Boundary terms in a cluster bound for the Hubbard model with exchange on the square-octagon lattice at n = 5/8

Spin-½ electrons move on an infinite two-dimensional lattice with sites A, B, C and D in each cell. Each cell's bonds, with the far end's cell offset in brackets, are of two types:
  α (in squares): A–B, A–D, B–C, C–D
  β (between squares): A–C(1,0), B–D(0,1)
Each site has three bonds.

  H = Σ_bonds [−t T_ij + J S_i·S_j] + Σ_sites U d_i,

with T_ij = Σ_σ (c†_iσ c_jσ + h.c.), n_i = n_i↑ + n_i↓, d_i = n_i↑ n_i↓ and S_i the spin at i. Here t = 1, J = 0.5 and U = 4. There are n = 5/8 electrons per site, or 5/2 per cell, and e is the ground-state energy per site.

Take the cluster A00 B00 C00 D00 D01, with sites numbered 1 to 5 in that order. Sites are named by position, so B10 is site B of cell (1,0). Which equalities between the means of equivalent operators raise its lower bound on e most, once the weights of H's own terms are optimized?

Bounds are rounded outwards (lower ones down, upper ones up). Gaps and percentages come from the printed numbers.

Averaging a ground state over the lattice's symmetries keeps its energy and gives equivalent terms equal means. All sites are equivalent. So if a cluster operator h has the same total coefficient, for each type of term, as one cell of H − μ Σ n_i, then 4e − 2.5μ = ⟨h⟩, which is at least the lowest level λ of h over all sectors of particle number and Sᶻ. Each bound has its own best μ, and a cluster's means refer to a mixture of the lowest states of h with the right density. The cluster has the bonds α 12 14 23 34, β 25. Equal weights give
  h = −(T_12 + T_14 + T_23 + T_34) − 2 T_25 + 3.2(d_1 + d_2 + d_3 + d_4 + d_5) + 0.5(S_1·S_2 + S_1·S_4 + S_2·S_3 + S_3·S_4) + S_2·S_5 − μ[0.8(n_1 + n_2 + n_3 + n_4 + n_5)],
and e ≥ −1.4252 at μ ≈ −0.43. The largest sector has 100 states. Some of the means that should agree are (uncertified)
  d_1 0.017, d_2 0.116, d_4 0.029, d_5 0.070;
  T_12 0.700, T_14 0.888;
  S_1·S_2 −0.059, S_1·S_4 −0.093;
  n_1 0.429, n_2 0.845, n_4 0.638, n_5 0.784.
The optimized weights, at μ = −0.36, round to
  h = −2.63(T_12 + T_23)/2 − 1.37(T_14 + T_34)/2 − 2 T_25 + 1.67(S_1·S_2 + S_2·S_3)/2 + 0.33(S_1·S_4 + S_3·S_4)/2 + S_2·S_5 + 5.47(d_1 + d_3)/2 + 7.82 d_2 + 0.83 d_4 + 1.88 d_5 − 0.76(n_1 + n_3)/2 + 0.97 n_2 + 0.39 n_4 + 0.84 n_5.
With 0, 1, 2, … electrons the lowest levels are about 0.00, −2.37, −4.326, −4.323, −4.320, −3.83, −2.12, 0.28, 3.00, 9.06, 18.88. The proved minimum gives e ≥ [−4.3263 − 0.36 × 2.5]/4 ≥ −1.3066. A separate certificate, not shown, has less rounded coefficients, and its own minimum over all particle numbers gives −1.3057.

Upper bounds come from trial states. Uncorrelated sites, filled at random so as to minimize just the on-site terms, have energy 0. A Hartree–Fock state in a doubled cell (local spins up to 0.12, hardly any net spin) gives e ≤ −0.9528. Separate strips holding 11/12 of the bonds, in matrix-product states of bond dimension 120, give e ≤ −1.0136. A gap is the distance from a lower bound to −1.0136, relative to the energy 1.0136 gained over the uncorrelated sites.

If operators F and G are equivalent in the lattice, a multiple of F − G may be added to h, and the best one forces ⟨F⟩ = ⟨G⟩. Below, operators are averaged over the permutations generated by (1 3). We write X_ij = Σ_σ (c†_iσ c_jσ + h.c.) n_i,−σ, Y_ij = Σ_σ (c†_iσ c_jσ + h.c.)(n_i,−σ − n_j,−σ)², S_ij = ½ c†_i σ c_j + h.c. (σ being the Pauli matrices) and R_kij = c†_k↑ c†_k↓ (c_i↓ c_j↑ + c_j↓ c_i↑) + h.c. For the five types of operator whose means disagree most, among simple ones on up to three orbitals, imposing just the most violated relation gives
  T_13 − T_24, with mean 0.643: e ≥ −1.2872;
  n_2 T_13 − n_1 T_24, with mean 0.424: e ≥ −1.2891;
  Y_13 − Y_24, with mean 0.285: e ≥ −1.2902;
  S_2·S_14 − S_1·S_34, with mean 0.173: e ≥ −1.2900;
  S_2·S_4 − S_1·S_3, with mean 0.154: e ≥ −1.2909.
Each step below makes such trials and keeps the best, reoptimizing all coefficients. An arrow is a translation, and ~ another symmetry.
step | F | G | their sites | ⟨F⟩, ⟨G⟩ before | both after | lower bound | its rise as a share of the starting gap
1 | T_13 | T_24 | A00 C00 ~ B00 D00 | 0.852, 0.209 | 0.457 | −1.2872 | 6.3%
2 | X_42 | X_24 | D00 B00 ~ B00 D00 | 0.152, 0.113 | 0.130 | −1.2845 | 0.9%
3 | n_1 n_2 | n_1 n_4 | A00 B00 ~ A00 D00 | 0.318, 0.298 | 0.316 | −1.2834 | 0.4%
4 | X_52 | X_25 | D01 B00 ~ B00 D01 | 0.243, 0.227 | 0.235 | −1.2813 | 0.7%
5 | R_124 | R_213 | A00 B00 D00 ~ B00 A00 C00 | 0.136, 0.118 | 0.129 | −1.2804 | 0.3%
6 | d_2 T_13 | d_4 T_13 | B00 A00 C00 ~ D00 A00 C00 | −0.006, −0.014 | −0.007 | −1.2792 | 0.4%
7 | S_4·S_12 | S_1·S_34 | D00 A00 B00 ~ A00 C00 D00 | −0.095, −0.108 | −0.099 | −1.2784 | 0.3%
8 | n_1 T_23 | n_1 T_34 | A00 B00 C00 ~ A00 C00 D00 | 0.442, 0.430 | 0.437 | −1.2781 | 0.1%
9 | n_4 T_12 | n_2 T_14 | D00 A00 B00 ~ B00 A00 D00 | 0.441, 0.434 | 0.436 | −1.2778 | 0.1%
10 | n_2 S_1·S_4 | n_1 S_3·S_4 | B00 A00 D00 ~ A00 C00 D00 | −0.058, −0.063 | −0.059 | −1.2773 | 0.2%
11 | Y_14 | Y_12 | A00 D00 ~ A00 B00 | 0.383, 0.371 | 0.376 | −1.2771 | 0.1%
12 | n_2 n_4 | n_1 n_3 | B00 D00 ~ A00 C00 | 0.368, 0.364 | 0.367 | −1.2770 | 0.03%

At step 4 the largest mismatch, 0.028 between S_4·S_13 and S_2·S_13, would have gained 0.0009, against 0.0021 for the one kept.

Optimizing the weights of H's terms imposes 8 relations and gives −1.3057. Whole families, with P_ij = c†_i↑ c†_i↓ c_j↓ c_j↑ + h.c., add to that:
family | more relations | lower bound | share of that gap closed
+ X_ij | 6 | −1.2816 | 8.3%
+ R_kij | 5 | −1.2861 | 6.7%
+ S_k·S_ij | 5 | −1.2866 | 6.5%
+ T_ij | 1 | −1.2872 | 6.3%
+ n_k T_ij | 5 | −1.2872 | 6.3%
+ Y_ij | 2 | −1.2902 | 5.3%
+ S_i·S_j | 1 | −1.2909 | 5.1%
+ n_k S_i·S_j | 5 | −1.2910 | 5.0%
+ d_k T_ij | 5 | −1.2930 | 4.3%
+ P_ij | 2 | −1.2972 | 2.9%
+ n_i d_j | 6 | −1.3004 | 1.8%
+ n_i n_j | 2 | −1.3010 | 1.6%
+ n_k n_i n_j | 2 | −1.3042 | 0.5%
+ d_k S_i·S_j | 5 | −1.3049 | 0.3%
+ the families on up to two orbitals together | 22 | −1.2786 | 9.3%
+ the families on up to three orbitals together | 54 | −1.2756 | 10%
The first eight families' largest mismatches at the optimized weights are X_13 0.215 against X_24 0.063; R_123 0.150 against R_214 0.028; S_2·S_14 −0.039 against S_1·S_34 −0.212; T_13 0.852 against T_24 0.209; n_2 T_13 0.403 against n_1 T_24 −0.021; Y_13 0.393 against Y_24 0.108; S_2·S_4 0.024 against S_1·S_3 −0.130; n_1 S_2·S_4 0.029 against n_2 S_1·S_3 −0.034.
The family d_i d_j, with two relations, gains next to nothing alone and has no row. The last row took 3 s from a warm start, and the twelve chosen relations reach 95% of its gain over their starting point.

The gap 0.2620 of the best bound splits among the terms of H by the difference of their uncertified means:
term | coefficient per site | mean in the bound | in the best trial state | part of the gap
d_i | 4 | 0.039 | 0.036 | −0.012
T_ij on α bonds | −1 | 0.813 | 0.818 | −0.005
S_i·S_j on α bonds | 0.5 | −0.115 | −0.122 | −0.004
T_ij on β bonds | −0.5 | 1.052 | 0.529 | 0.262
S_i·S_j on β bonds | 0.25 | −0.138 | −0.053 | 0.021

Result: −1.2756 ≤ e ≤ −1.0136, a gap of 26%. The lower bound comes from adding the families on up to three orbitals together, by a separate certificate that is not shown. The best mean-field energy found, −0.9528, is too high by 0.0608 to 0.3228.